Ground-state phase diagram of the Ising model on the honeycomb lattice

The infinite honeycomb lattice consists of the integer points (x, y) with x − y not divisible by 3, with metric R² = x² + xy + y². Each site has a spin σ = ±1, and H = Σ J σᵢσⱼ, counting each pair once, with couplings labelled by symmetry class.

class | R² | example | pairs per site
1 | 1 | (1,0) to (0,1) | 3/2
2 | 3 | (2,0) to (0,1) | 3
5 | 9 | (−2,0) to (1,0) | 3

Bound the ground-state energy per site, E₀, for all real J₁, J₂ and J₅.

With spatial averages C = ⟨σᵢσⱼ⟩, the energy per site is E = (3/2)J₁C₁ + 3J₂C₂ + 3J₅C₅. An inequality that holds in every state of a small cluster can be averaged over all the cluster's symmetry images. That makes it a linear constraint on these moments in any configuration, periodic or not. Below, a, b, c, … are the values on a cluster's sites, in order, and brackets give the classes of their pairs.

On the triangle a (1,0), b (2,0), c (0,1) [ab, ac in class 1; bc in 2], ⟨(b+c−a)²⟩ = 3 − 4C₁ + 2C₂ ≥ 1, as the sum is odd, so L₁ = 1 − 2C₁ + C₂ ≥ 0.
On the triangle a (−1,0), b (2,0), c (0,1) [ac, bc in 2; ab in 5], (a+b−c)² ≥ 1 gives L₂ = 1 − 2C₂ + C₅ ≥ 0.
On (0,1), (3,1), (0,4) [all pairs in class 5], (a+b+c)² ≥ 1 gives L₃ = 1 + 3C₅ ≥ 0.
On (2,0), (0,1), (1,2) [all pairs in class 2], (a+b+c)² ≥ 1 gives L₄ = 1 + 3C₂ ≥ 0.
On the sites of L₁, (a+b+c)² ≥ 1 gives L₅ = 1 + 2C₁ + C₂ ≥ 0.
On a (1,0), b (2,0), c (−1,1), d (0,1), e (2,1), f (0,2), add these lines, whose means follow the arrows:
  −(ab + ad + be + df) − 2cd → −6C₁
  ac + af + bd + cf → 4C₂
  −2ce → −2C₅
  de − bf → 0, in a further class 3, with R² = 4
Over 2⁶ states the least sum is −4, so L₆ = 2 − 3C₁ + 2C₂ − C₅ ≥ 0.
On the sites of L₆, add:
  2cd + ab + ad + be + df → 6C₁
  ac + af + bd + cf → 4C₂
  −2ce → −2C₅
  bf − de → 0, in class 3
Over 2⁶ states the least sum is −4, so L₇ = 2 + 3C₁ + 2C₂ − C₅ ≥ 0.

These, with the obvious 1 − C₅ ≥ 0, enclose a polytope with 10 vertices. As E is linear, its least value at a vertex bounds E₀ from below.

vertex | k with Lₖ = 0 | C₁ | C₂ | C₅ | E
I | 1, 2, 6 | 1 | 1 | 1 | (3J₁ + 6J₂ + 6J₅)/2
II | 2, 5, 7 | −1 | 1 | 1 | (6J₂ + 6J₅ − 3J₁)/2
III | 1, 3, 4 | 1/3 | −1/3 | −1/3 | (J₁ − 2J₂ − 2J₅)/2
IV | 3, 4, 5 | −1/3 | −1/3 | −1/3 | (−J₁ − 2J₂ − 2J₅)/2
V | 4, 6 | 1/9 | −1/3 | 1 | (J₁ − 6J₂ + 18J₅)/6
VI | 4, 7 | −1/9 | −1/3 | 1 | (18J₅ − J₁ − 6J₂)/6
VII | 1, 2, 3 | 2/3 | 1/3 | −1/3 | J₁ + J₂ − J₅
VIII | 1, 4, 6 | 1/3 | −1/3 | 1/3 | (J₁ − 2J₂ + 2J₅)/2
IX | 4, 5, 7 | −1/3 | −1/3 | 1/3 | (2J₅ − J₁ − 2J₂)/2
X | 2, 3, 5 | −2/3 | 1/3 | −1/3 | J₂ − J₁ − J₅

Periodic structures realize these:
I: σ = +1 everywhere.
II: σ = −1 only where x − y ≡ 2 mod 3 (2-site cell).
III: σ = −1 only where x − y ≡ 1, 2 mod 6 (4-site cell).
IV: σ = −1 only where x + y ≡ 0 mod 2 (4-site cell).
V: σ = −1 only where x ≡ 0 mod 3 (6-site √3×√3 cell).
VI: σ = −1 only at (0,1), (0,2), (1,2), with periods (3,0), (0,3) (6-site √3×√3 cell).
VII: σ = −1 only where x − y ≡ 1, 2, 4, 5 mod 12 (8-site cell).
VIII: σ = −1 only where y ≡ 0, 1 mod 4 (8-site cell).
IX: σ = −1 only where 4x − y ≡ 1, 2, 4, 11 mod 12 (8-site cell).
X: σ = −1 only where x − y ≡ 1, 4, 8, 11 mod 12 (8-site cell).

As all 10 are realized, the bound is always exact. A realized vertex is a ground state wherever no adjacent vertex (in brackets) is lower, for example:
IV: J₁ ≥ 0 (III), J₅ ≥ 0 (IX), 4J₂ ≥ J₁ (X).
V: J₁ + 3J₂ ≥ 0 (I), J₁ ≤ 0 (VI), J₁ ≥ 6J₅ (VIII).
VI: 3J₂ ≥ J₁ (II), J₁ ≥ 0 (V), J₁ + 6J₅ ≤ 0 (IX).
VII: J₁ + 4J₂ + 8J₅ ≥ 0 (I), J₁ + 4J₂ ≤ 0 (III), J₁ ≤ 0 (X).
VIII: J₁ + 4J₂ + 2J₅ ≥ 0 (I), J₅ ≤ 0 (III), 6J₅ ≥ J₁ (V).
IX: 4J₂ + 2J₅ ≥ J₁ (II), J₅ ≤ 0 (IV), J₁ + 6J₅ ≥ 0 (VI).
X: 4J₂ + 8J₅ ≥ J₁ (II), J₁ ≥ 4J₂ (IV), J₁ ≥ 0 (VII).

The last table starts from the box in which each moment has its own range, and admits the Lₖ by cluster size. It counts the region's vertices and those that a structure realizes. The searches whose results were kept took 0.5 s.

inequalities | vertices | realized | relative volume
none | 8 | 2 | 5.28
up to 3 sites | 8 | 6 | 1.04
up to 6 sites | 10 | 10 | 1.00